Choosing N-representability conditions beyond P, Q and G: 9 electrons in 7 orbitals of SiCl at 3.35 Å

SiCl, with its nuclei 3.35 Å apart along z. We keep 9 electrons in 7 atom-centred combinations of ROHF/cc-pVDZ orbitals of the doublet, and freeze the other 22. They are 1 = s(Si), 2 = p(Si→Cl), 3 = p(Cl→Si), 4 = px(Cl), 5 = py(Cl), 6 = px(Si), 7 = py(Si).

H = Σ h_pq E_pq + ½ Σ (pq|rs)(E_pq E_rs − δ_qr E_ps), where E_pq = a_p†a_q + b_p†b_q, and a and b annihilate up and down electrons. Our bounds are for this finite model, defined by these rounded integrals, with h_pq = h_qp, (pq|rs) = (qp|rs) = (rs|pq) and all others zero. All energies are in millihartree.
h11 = −2386, h22 = −2158, h33 = −3087, h44 = −2993, h55 = −2992, h66 = −2038, h77 = −2037, h12 = −189, h13 = 4, h23 = −40, h46 = −6
(11|11) = 427, (11|22) = 376, (11|33) = 167, (11|44) = 149, (11|55) = 149, (11|66) = 384, (11|77) = 380, (22|22) = 378, (22|33) = 196, (22|44) = 171, (22|55) = 171, (22|66) = 334, (22|77) = 333, (33|33) = 527, (33|44) = 458, (33|55) = 458, (33|66) = 164, (33|77) = 166, (44|44) = 515, (44|55) = 458, (44|66) = 149, (44|77) = 149, (55|55) = 514, (55|66) = 148, (55|77) = 150, (66|66) = 380, (66|77) = 335, (77|77) = 374
(12|12) = 77, (13|13) = 1, (16|16) = 85, (17|17) = 82, (23|23) = 4, (26|26) = 21, (27|27) = 22, (34|34) = 31, (35|35) = 31, (45|45) = 28, (67|67) = 21
(11|12) = −9, (11|23) = −7, (11|46) = −3, (11|57) = −3, (22|12) = 18, (22|13) = 1, (22|23) = −1, (22|46) = −1, (22|57) = −1, (33|12) = 36, (33|13) = −4, (33|23) = 3, (33|46) = 1, (44|12) = 28, (44|13) = −5, (44|23) = −1, (44|57) = −1, (55|12) = 28, (55|13) = −5, (55|23) = −1, (55|57) = −2, (66|12) = 2, (66|13) = −1, (66|23) = −4, (66|46) = −2, (66|57) = −2, (77|12) = 5, (77|13) = −1, (77|23) = −4, (77|46) = −2, (77|57) = −2
(12|13) = −5, (12|23) = 8, (12|46) = 2, (12|57) = 2, (14|16) = −1, (14|26) = 1, (15|17) = −1, (15|27) = 1, (16|24) = 2, (16|26) = 4, (16|34) = 3, (16|36) = −2, (17|25) = 2, (17|27) = 6, (17|35) = 3, (17|37) = −2, (23|46) = 1, (23|57) = 1, (24|26) = 1, (25|27) = 1, (26|34) = 2, (26|36) = −1, (27|35) = 2, (27|37) = −1, (34|36) = 1

How cheaply can we bound the energy E of the lowest doublet to within 0.7? The variational 2-RDM (two-electron reduced density matrix) lower bound, or bootstrap, is a semidefinite program. Its unknowns are the one- and two-body moments (expectation values), and it minimizes ⟨H⟩ under conditions that the true state meets. The moments that it finds, the minimizer, need not be those of any state. They can be taken real, and averaged over spin rotations and the changes of orbitals' signs that leave H unchanged. For an open shell, averaging over rotations makes the program smaller but the bound weaker. We start with the sum rules ⟨N⟩ = 9, ⟨E_pq N⟩ = 9⟨E_pq⟩ and ⟨S²⟩ = ¾, and with ⟨O†O⟩ ≥ 0 for every O that removes two electrons (the P condition), adds two (Q) or moves one (G). At each step we try further conditions, going on to larger ones, up to a limit, if none gains much. We shortlist them by their results, and from that list keep the cheapest that meets the target, or else the cheapest that gains at least half as much as the best.

For orbital 1, say, α1 = a1†a1, β1 = b1†b1, α1′ = 1 − α1, n1 = E11, q1 = n1 − 1, S1 is its spin, and z1 and s1 project on zero and single occupation. A configuration lists the number of electrons in each orbital. The upper bound comes from a trial state, here the lowest doublet eigenvector, at −14284.93. Its main configurations, with their weights rounded down, are 2022210 49.1%, 2112210 43.0%, 2022111 3.6%, 0112212 0.80%, 0022212 0.78%, 2021220 0.69%. Numbers are computed in floating point unless they are called proved. Proved bounds are rounded outwards. Unproved energies and gains can be off by 1 in their last digit, as we round them so that they add up. Working uses the printed numbers, an expectation value given without working uses the unrounded moments, and a 0 may be a small number rounded.

Step 1. P, Q and G give −14295.63, which leaves a gap of 10.70. We show a few of the moments, rounded, in units of 10⁻⁴. We mostly pick ones that differ a lot from the trial state's, or that a test below depends on.
moment | meaning | trial state | minimizer
q6 | excess electrons in px(Si) | 77 | −3539
s6 | px(Si) singly occupied | 9920 | 6275
z1 | s(Si) empty | 228 | 484
S1·S3 | spin correlation of s(Si) and p(Cl→Si) | −10 | −87
S1·S6 | spin correlation of s(Si) and px(Si) | 2 | 198
S1·S7 | spin correlation of s(Si) and py(Si) | 0 | 169
E61² | a pair from s(Si) to px(Si) | 3 | −1433
Against the trial state, the minimizer changes the terms of H that move no electrons by +2.5. Among the others, it saves most on moving a pair from s(Si) to px(Si) (−12.2), then a pair from s(Si) to p(Si→Cl) (−5.7).

To find the numbered tests, we scan thousands of simple inequalities at the minimizer, and pick a few that it breaks, favouring short ones with a large estimated gain.

(1) While s(Si) holds one electron, the other orbitals have spin 0 or 1, to make ½ in all. Then S1·S = ½(S² + S1² − (S − S1)²) is ¾ or −¼. So S1·S ≤ ¾ s1.
⟨S1·S⟩ = ⟨¾ s1 + S1·S2 + S1·S3 + S1·S4 + S1·S5 + S1·S6 + S1·S7⟩ = ¾(43) + 78 + (−87) + (−15) + (−12) + 198 + 169 ≈ 363
⟨¾ s1 − S1·S⟩ = ¾(43) − 363 ≈ −331, which is impossible. The trial state gives 10.2.

(2) The spin of s(Si) can't pair fully with p(Cl→Si), px(Cl) and py(Cl) at once. They have spin j ≤ 3/2, and its product with a spin ½ is at least −(j + 1)/2. So S1·(S3 + S4 + S5) ≥ −(5/4) s1.
⟨(5/4) s1 + S1·S3 + S1·S4 + S1·S5⟩ = (5/4)(43) + (−87) + (−15) + (−12) ≈ −60, which is impossible. The trial state gives 13.3. Mixing in 60/73.3 ≈ 82% of the trial state would repair it, so alone it can close at most that much of the gap.

(3) X = β1′ + β6 − α1′ takes integer values, so X(X − 1) ≥ 0.
⟨½X(X − 1)⟩ = ⟨α1′ − α1′β1′ − α1′β6 + β1′β6⟩ = 505 − 484 − 369 + 237 = −111, which is impossible. The trial state gives 7.6.

Erdahl's T1 condition is ⟨O†O + OO†⟩ ≥ 0 for any sum O of products of three annihilators. The three-body terms cancel. T2 is like T1, but for products of a creator followed by two annihilators. T2′ extends T2 by letting each of its two squares add its own single annihilators, on any of the same orbitals, to O. Three sets in braces give the orbitals for each of O's three factors. We can ask that a few orbitals have a positive reduced density matrix, with only the electron numbers and spins that the other orbitals can complete. Its higher moments are new unknowns, shared with any other condition on those orbitals.
A condition's cost is its number of Lagrange multipliers: one for an equation or inequality, and r(r + 1)/2 for each spin block with r rows, which makes 3724 for P, Q and G. Its least eigenvalue is that of its matrix at the current minimizer, in the moments' units, with a row for each distinct product of operators. Its gain is the rise in the bound when we add it and solve again. A density matrix has a row for each allowed state. Higher moments are chosen to make the least eigenvalue as large as possible, even where kept conditions share them.
To search for good orbitals for a type of condition, we estimate the gains of many choices, solve with up to three of the most promising, and list the best. Other candidates may just take the orbitals of a numbered test. In all we solve with 13 conditions, and list 8.
condition | cost | least eigenvalue | gain
(2) alone | 1 | – | 0.37
(1) alone | 1 | – | 2.51
(1) for every choice of orbitals | 7 | – | 2.51
density matrix of {1,6} | 15 | −94 | 1.85
T2 on {1,3}†{1}{2,6,7} | 99 | −250 | 3.61
density matrix of {1,6,7} | 104 | −23 | 3.83
T2′ on {1,3}†{1}{2,6,7} | 274 | −262 | 3.80
T1 on {1,3}{1,2,6,7}{1,2,6,7} | 451 | −236 | 2.76
We keep (1) alone, and the gap falls to 8.19.

Step 2.
moment | meaning | trial state | minimizer
n7 | electrons in py(Si) | 728 | 4891
q6 | excess electrons in px(Si) | 77 | −3416
z1 | s(Si) empty | 228 | 367
S1·S6 | spin correlation of s(Si) and px(Si) | 2 | 97
E61² | a pair from s(Si) to px(Si) | 3 | −1217

(4) W = S1·S3 − 2 S1·S6 vanishes unless s(Si) has an unpaired electron. If only orbital 3 has one too, W ≥ −¾, and if only 6 has, W ≥ −½. If both have, W is −¼ in the quartet and ¼ ± ½√7 in the doublets. So, rounding down, W ≥ −(9/8) s1.
⟨(9/8) s1 + S1·S3 − 2 S1·S6⟩ = (9/8)(55) + (−44) − 2(97) ≈ −176, which is impossible. The trial state gives 6.4.

(5) X = β1′ + α3 − α1′ − α4′ − α5′ takes integer values, so X(X − 1) ≥ 0.
⟨½X(X − 1)⟩ = ⟨α1′ + α4′ + α5′ − α1′β1′ − α1′α3 + β1′α3 + α1′α4′ − β1′α4′ + α1′α5′ − β1′α5′ − α3α4′ − α3α5′ + α4′α5′⟩ = 394 + 247 + 247 − 367 − 306 + 276 + 59 − 87 + 62 − 90 − 244 − 244 + 0 = −53, which is impossible. The trial state gives 10.8. So alone it can close at most 53/63.8 ≈ 83% of the gap.

We solve with 13 conditions, and list 8.
condition | cost | least eigenvalue | gain
(5) alone | 1 | – | 0.55
density matrix of {1,6,7} | 104 | −12 | 1.34
density matrix of {1,3,6} | 104 | −13 | 0.51
density matrix of {1,2,3} | 104 | −11 | 1.71
T2′ on {1,2}†{1}{6,7} | 146 | −156 | 1.48
T2 on {1,2}†{1}{2,3,6,7} | 172 | −150 | 2.01
(4) for every choice of orbitals | 210 | – | 0.77
T1 on {1,2}{1,2,3,6}{1,2,3,7} | 451 | −217 | 1.87
We keep the density matrix of {1,2,3}, and the gap falls to 6.48.

Step 3.
moment | meaning | trial state | minimizer
q6 | excess electrons in px(Si) | 77 | −3323
s6 | px(Si) singly occupied | 9920 | 6563
z1 | s(Si) empty | 228 | 336
S1·S4 | spin correlation of s(Si) and px(Cl) | 0 | −68
E61² | a pair from s(Si) to px(Si) | 3 | −1134

(6) X = α1′ + α4′ + α5′ − β1′ takes integer values, so X(X − 1) ≥ 0.
⟨½X(X − 1)⟩ = ⟨β1′ − α1′β1′ + α1′α4′ − β1′α4′ + α1′α5′ − β1′α5′ + α4′α5′⟩ = 377 − 336 + 79 − 125 + 56 − 97 + 0 = −46, which is impossible. The trial state gives 9.4.

We solve with 10 conditions, and list 6.
condition | cost | least eigenvalue | gain
T2 on {1,2}†{1}{6,7} | 46 | −131 | 1.45
density matrix of {1,6,7} | 104 | −9.4 | 1.34
density matrix of {1,4,5} | 104 | −1.9 | 0.50
T2′ on {1,2}†{1}{6,7} | 146 | −136 | 1.45
T2 on {1,2}†{1}{2,3,6,7} | 172 | −131 | 1.45
T1 on {1}{6,7}{1,2,3,5,7} | 181 | −188 | 1.25
We keep T2 on {1,2}†{1}{6,7}, and the gap falls to 5.03.

Step 4.
moment | meaning | trial state | minimizer
q6 | excess electrons in px(Si) | 77 | −2938
s6 | px(Si) singly occupied | 9920 | 6956
S2·S6 | spin correlation of p(Si→Cl) and px(Si) | 515 | 624
E61² | a pair from s(Si) to px(Si) | 3 | −965
E32n3 | an electron from p(Si→Cl) to p(Cl→Si), times electrons in p(Cl→Si) | 6699 | 6568
Against the trial state, the minimizer changes the terms of H that move no electrons by +1.0. Among the others, it saves most on moving a pair from s(Si) to px(Si) (−8.2).

(7) This tests the amplitude for moving an electron from p(Si→Cl) to p(Cl→Si) with the T2 operators u = b3†a2a3, v = b2†a2a3, w = b6†a2a6 and x = b7†a2a7, writing (u,v) for ⟨u†v + vu†⟩.
(u,u) = ⟨α2α3β3′ + α2′α3′β3⟩ = ⟨β3 + α2α3 − α2β3 − α3β3⟩ = 7707 + 184 − 2365 − 5470 = 56
(v,v) = ⟨α2β2′α3 + α2′β2α3′⟩ = ⟨β2 − α2β2 + α2α3 − β2α3⟩ = 2476 − 266 + 184 − 2365 = 29
(w,w) = ⟨α2α6β6′ + α2′α6′β6⟩ = ⟨β6 + α2α6 − α2β6 − α6β6⟩ = 3531 + 1091 − 675 − 53 = 3894
(x,x) = ⟨α2α7β7′ + α2′α7′β7⟩ = ⟨β7 + α2α7 − α2β7 − α7β7⟩ = 2016 + 655 − 394 − 107 = 2170
(u,v) = ⟨b3†b2 − b3†b2α2 − b3†b2α3⟩ = 3629 − 320 − 3284 = 25
(u,w) = ⟨−a3†b6†b3a6⟩ = −490
(u,x) = ⟨−a3†b7†b3a7⟩ = −312
(v,w) = ⟨−a3†b6†b2a6⟩ = 219
(v,x) = ⟨−a3†b7†b2a7⟩ = 65
(w,x) = ⟨−a6†b7†b6a7⟩ = 194
For O = 9u − 5v + w + x, (O,O) = 81(56) + 25(29) + 3894 + 2170 − 90(25) + 18(−490) + 18(−312) − 10(219) − 10(65) + 2(194) = −7813, which is impossible. The trial state gives 2943.

(8) W = 5 S2·S3 − 3 S2·S6 vanishes unless p(Si→Cl) has an unpaired electron. If only orbital 3 has one too, W ≥ −15/4, and if only 6 has, W ≥ −¾. If both have, W is ½ in the quartet and −4 or 3 in the doublets. So W ≥ −4 s2.
⟨4 s2 + 5 S2·S3 − 3 S2·S6⟩ = 4(4421) + 5(−3271) − 3(624) = −543, which is impossible. The trial state gives 74.

Braces limit O to some orbitals. Doublet or quartet limits O to that spin.
We solve with 19 conditions, and list 11.
condition | cost | least eigenvalue | gain
(8) alone | 1 | – | 0.05
(7) with any coefficients | 10 | −78 | 0.31
density matrix of {2,3,6} | 104 | −16 | 0.59
T1 on {1}{6,7}{1,2,3,6} | 106 | −155 | 1.02
T2′ on {2,3}†{6}{2,3} | 115 | −178 | 0.29
(8) for every choice of orbitals | 210 | – | 0.05
T1 on {1}{1,6,7}{2,3,4,7} | 218 | −157 | 1.06
T2 on {2,3}†{6,7}{1,2,3} | 378 | −212 | 0.74
density matrix of {2,3,6,7} | 847 | −6.9 | 1.86
T1 on {1,2,3,6,7} | 875 | −175 | 1.36
quartet T2 on {3,6,7}†{1,3,4,6,7}{2,3,4,6,7} | 1035 | −63 | 0.33
We keep T1 on {1}{6,7}{1,2,3,6}, and the gap falls to 4.01.

Step 5.
moment | meaning | trial state | minimizer
q6 | excess electrons in px(Si) | 77 | −2917
s6 | px(Si) singly occupied | 9920 | 6984
S2·S3 | spin correlation of p(Si→Cl) and p(Cl→Si) | −3215 | −3264
E61² | a pair from s(Si) to px(Si) | 3 | −918
E32q6 | an electron from p(Si→Cl) to p(Cl→Si), times excess electrons in px(Si) | 31 | −2072

(9) This tests the amplitude for moving an electron from p(Si→Cl) to p(Cl→Si) with the T2 operators u = b3†a2a3, v = b6†a2a6, w = b6†a3a6 and x = b7†a2a7.
(u,u) = ⟨α2α3β3′ + α2′α3′β3⟩ = ⟨β3 + α2α3 − α2β3 − α3β3⟩ = 52
(v,v) = ⟨α2α6β6′ + α2′α6′β6⟩ = ⟨β6 + α2α6 − α2β6 − α6β6⟩ = 3820
(w,w) = ⟨α3α6β6′ + α3′α6′β6⟩ = ⟨β6 + α3α6 − α3β6 − α6β6⟩ = 3063
(x,x) = ⟨α2α7β7′ + α2′α7′β7⟩ = ⟨β7 + α2α7 − α2β7 − α7β7⟩ = 2081
(u,v) = ⟨−a3†b6†b3a6⟩ = −429
(u,w) = ⟨a6†b3†b6a2⟩ = −224
(u,x) = ⟨−a3†b7†b3a7⟩ = −197
(v,w) = ⟨a3†a2α6 − a3†a2β6⟩ = 224
(v,x) = ⟨−a6†b7†b6a7⟩ = 137
(w,x) = 0
For O = 13u + v + w + x, (O,O) = 169(52) + 3820 + 3063 + 2081 + 26(−429) + 26(−224) + 26(−197) + 2(224) + 2(137) + 2(0) = −3626, which is impossible. The trial state gives 5541.

Three-positivity is ⟨O†O⟩ ≥ 0 for every O with terms of degree one and three, with the three-body moments as new unknowns.
We solve with 22 conditions, and list 11.
condition | cost | least eigenvalue | gain
density matrix of {2,3,6} | 104 | −4.8 | 0.25
T1 on {1,4,5}{1,6,7}{1,6,7} | 328 | −79 | 0.22
T2 on {3,6,7}†{2,3}{3,6,7} | 681 | −28 | 0.08
T2 on {2,3}†{1,2,3}{4,6,7} | 837 | −69 | 0.19
density matrix of {2,3,6,7} | 847 | −2.6 | 0.93
density matrix of {1,2,6,7} | 847 | −1.7 | 1.62
three-positivity on {2,3,6} | 1094 | −46 | 0.20
T2′ on {2,3}†{2,3}{4,5,6,7} | 1126 | −56 | 0.15
T1 on {1,2,6,7}{1,2,6,7}{2,3,4,5,6,7} | 2599 | −86 | 0.74
T1 on {1,2,3,5,6,7} | 2695 | −79 | 0.56
quartet T2 on {1,2,3,4,6}†{1,3,4,5,6}{2,3,4,5,6} | 2850 | −73 | 0.15
We keep the density matrix of {1,2,6,7}, and the gap falls to 2.39.

Step 6.
moment | meaning | trial state | minimizer
q6 | excess electrons in px(Si) | 77 | −2138
s6 | px(Si) singly occupied | 9920 | 7745
S2·S3 | spin correlation of p(Si→Cl) and p(Cl→Si) | −3215 | −3308
S2·S7 | spin correlation of p(Si→Cl) and py(Si) | 2 | 245
E61² | a pair from s(Si) to px(Si) | 3 | −653

(10) This tests the amplitude for moving an electron from p(Si→Cl) to p(Cl→Si) with the T2 operators u = b2†a2a3, v = b6†a3a6, w = b7†a3a7 and x = b6†a2a6.
(u,u) = ⟨α2β2′α3 + α2′β2α3′⟩ = ⟨β2 − α2β2 + α2α3 − β2α3⟩ = 23
(v,v) = ⟨α3α6β6′ + α3′α6′β6⟩ = ⟨β6 + α3α6 − α3β6 − α6β6⟩ = 3398
(w,w) = ⟨α3α7β7′ + α3′α7′β7⟩ = ⟨β7 + α3α7 − α3β7 − α7β7⟩ = 1298
(x,x) = ⟨α2α6β6′ + α2′α6′β6⟩ = ⟨β6 + α2α6 − α2β6 − α6β6⟩ = 4244
(u,v) = ⟨a2†b6†b2a6⟩ = −372
(u,w) = ⟨a2†b7†b2a7⟩ = −163
(u,x) = ⟨−a3†b6†b2a6⟩ = 241
(v,w) = ⟨−a6†b7†b6a7⟩ = 107
(v,x) = ⟨a3†a2α6 − a3†a2β6⟩ = 241
(w,x) = 0
For O = 20u + 2v + 2w − x, (O,O) = 400(23) + 4(3398) + 4(1298) + 4244 + 80(−372) + 80(−163) − 40(241) + 8(107) − 4(241) − 4(0) = −20320, which is impossible. The trial state gives 13105.

We solve with 7 conditions, and list 4.
condition | cost | least eigenvalue | gain
(10) with any coefficients | 10 | −51 | 0.11
T2 on {2,3}†{2,3}{4,5,6,7} | 664 | −101 | 0.35
density matrix of {2,3,6,7} | 847 | −3.7 | 1.19
T1 on {1,2,3}{5,6,7}{1,2,4,6,7} | 2589 | −101 | 0.38
The last addition has raised the gain of the density matrix of {2,3,6,7} from 0.93 to 1.19. We keep the density matrix of {2,3,6,7}, and the gap falls to 1.20.

Step 7.
moment | meaning | trial state | minimizer
q6 | excess electrons in px(Si) | 77 | −1560
s6 | px(Si) singly occupied | 9920 | 8347
S5·S6 | spin correlation of py(Cl) and px(Si) | −81 | −161
S5·S7 | spin correlation of py(Cl) and py(Si) | −282 | −322
E61² | a pair from s(Si) to px(Si) | 3 | −457
Against the trial state, the minimizer changes the terms of H that move no electrons by +0.29. Among the others, it saves most on moving a pair from s(Si) to px(Si) (−3.91), then an electron from px(Cl) to px(Si) (−1.37).

(11) W = 2 S5·S7 + S5·S6 vanishes unless py(Cl) has an unpaired electron. If only orbital 7 has one too, W ≥ −3/2, and if only 6 has, W ≥ −¾. If both have, W is ¾ in the quartet and −¾ ± ½√3 in the doublets. So, rounding down, W ≥ −(13/8) s5.
⟨(13/8) s5 + 2 S5·S7 + S5·S6⟩ = (13/8)(465) + 2(−322) + (−161) ≈ −49, which is impossible. The trial state gives 5.9.

We solve with 18 conditions, and list 12.
condition | cost | least eigenvalue | gain
(11) alone | 1 | – | 0.02
density matrix of {5,6,7} | 104 | −1.2 | 0.15
density matrices of {1,3,4}, {1,3,5}, {1,3,6} and {1,4,6} | 416 | −2.5 | 0.16
density matrix of {1,3,4,6} | 847 | −0.97 | 0.31
three-positivity on {1,4,6} | 1094 | −13 | 0.07
T2 on {1,4,6}†{1,3,4}{1,2,3,6} | 2208 | −39 | 0.07
T2′ on {1,2,3,6}†{1,2,3}{1,2,3,6} | 2646 | −83 | 0.06
all of T1 | 6958 | −45 | 0.20
T2′ on {1,2,3,4,6}†{1,2,6}{1,2,3,4} | 7140 | −99 | 0.15
T2′ on {1,2,3,4,6}†{1,2,3,6}{1,2,3,4,6} | 9790 | −102 | 0.19
T2 on {1,3,4,5,6,7}†{1,2,3,6}{1,2,3,7} | 11421 | −53 | 0.12
T2 on {1,3,4,5,6,7}†{1,2,5,6,7}{1,3,4,6,7} | 36936 | −67 | 0.28
We keep the density matrices of {1,3,4}, {1,3,5}, {1,3,6} and {1,4,6}, and the gap falls to 1.04.

Step 8.
moment | meaning | trial state | minimizer
n7 | electrons in py(Si) | 728 | 3107
q6 | excess electrons in px(Si) | 77 | −2088
s6 | px(Si) singly occupied | 9920 | 7767
E64 | an electron from px(Cl) to px(Si) | 782 | 1465
E61² | a pair from s(Si) to px(Si) | 3 | −597

condition | cost | least eigenvalue | gain
density matrix of {1,3,4,6} | 847 | −0.45 | 0.15
T2 on {1,3,5,7}†{1,5,7}{1,2,3,7} | 3906 | −30 | 0.09
three-positivity on {1,2,3,6,7} | 21330 | −37 | 0.48
T2′ on {1,3,4,5,6,7}†{1,2,3,7}{1,3,4,6,7} | 23670 | −44 | 0.35
We keep three-positivity on {1,2,3,6,7}, and the gap falls to 0.56.

These eight additions cost 23697, and meet the target. Leaving out each addition in turn would lose 0.00, 0.01, 0.00, 0.00, 0.09, 0.03, 0.12 and 0.48. So the density matrix of {2,3,6,7}, the costliest that the target can spare, could now be dropped, which would save 847 and leave a gap of 0.59. For comparison, P, Q and G would leave 6.69 with all of T1 at a cost of 6958, or 0.66 with all of T2′ at a cost of 74781.

For the member of the multiplet with Sz = S, which S₊ annihilates, instead of the average over rotations, P, Q and G alone would cost 10675 and leave an energy gap of 3.95.

For the conditions that we kept, the Lagrange multipliers write H as a constant plus terms with nonnegative expectation values (a sum-of-squares certificate, too long to print). Rounding them and the trial state, checking in exact arithmetic and rounding the result outwards proves −14285.50 ≤ E ≤ −14284.92.
Evaluating the certificate in the trial state shows where the remaining gap is, rounded so as to add up: 0.01 in P, 0.20 in Q, 0.12 in G, 0.06 in the density matrix of {1,2,6,7}, 0.07 in the density matrix of {2,3,6,7}, 0.07 in the density matrices of {1,3,4}, {1,3,5}, {1,3,6} and {1,4,6} and 0.03 in three-positivity on {1,2,3,6,7}. The other conditions have under 0.01 each.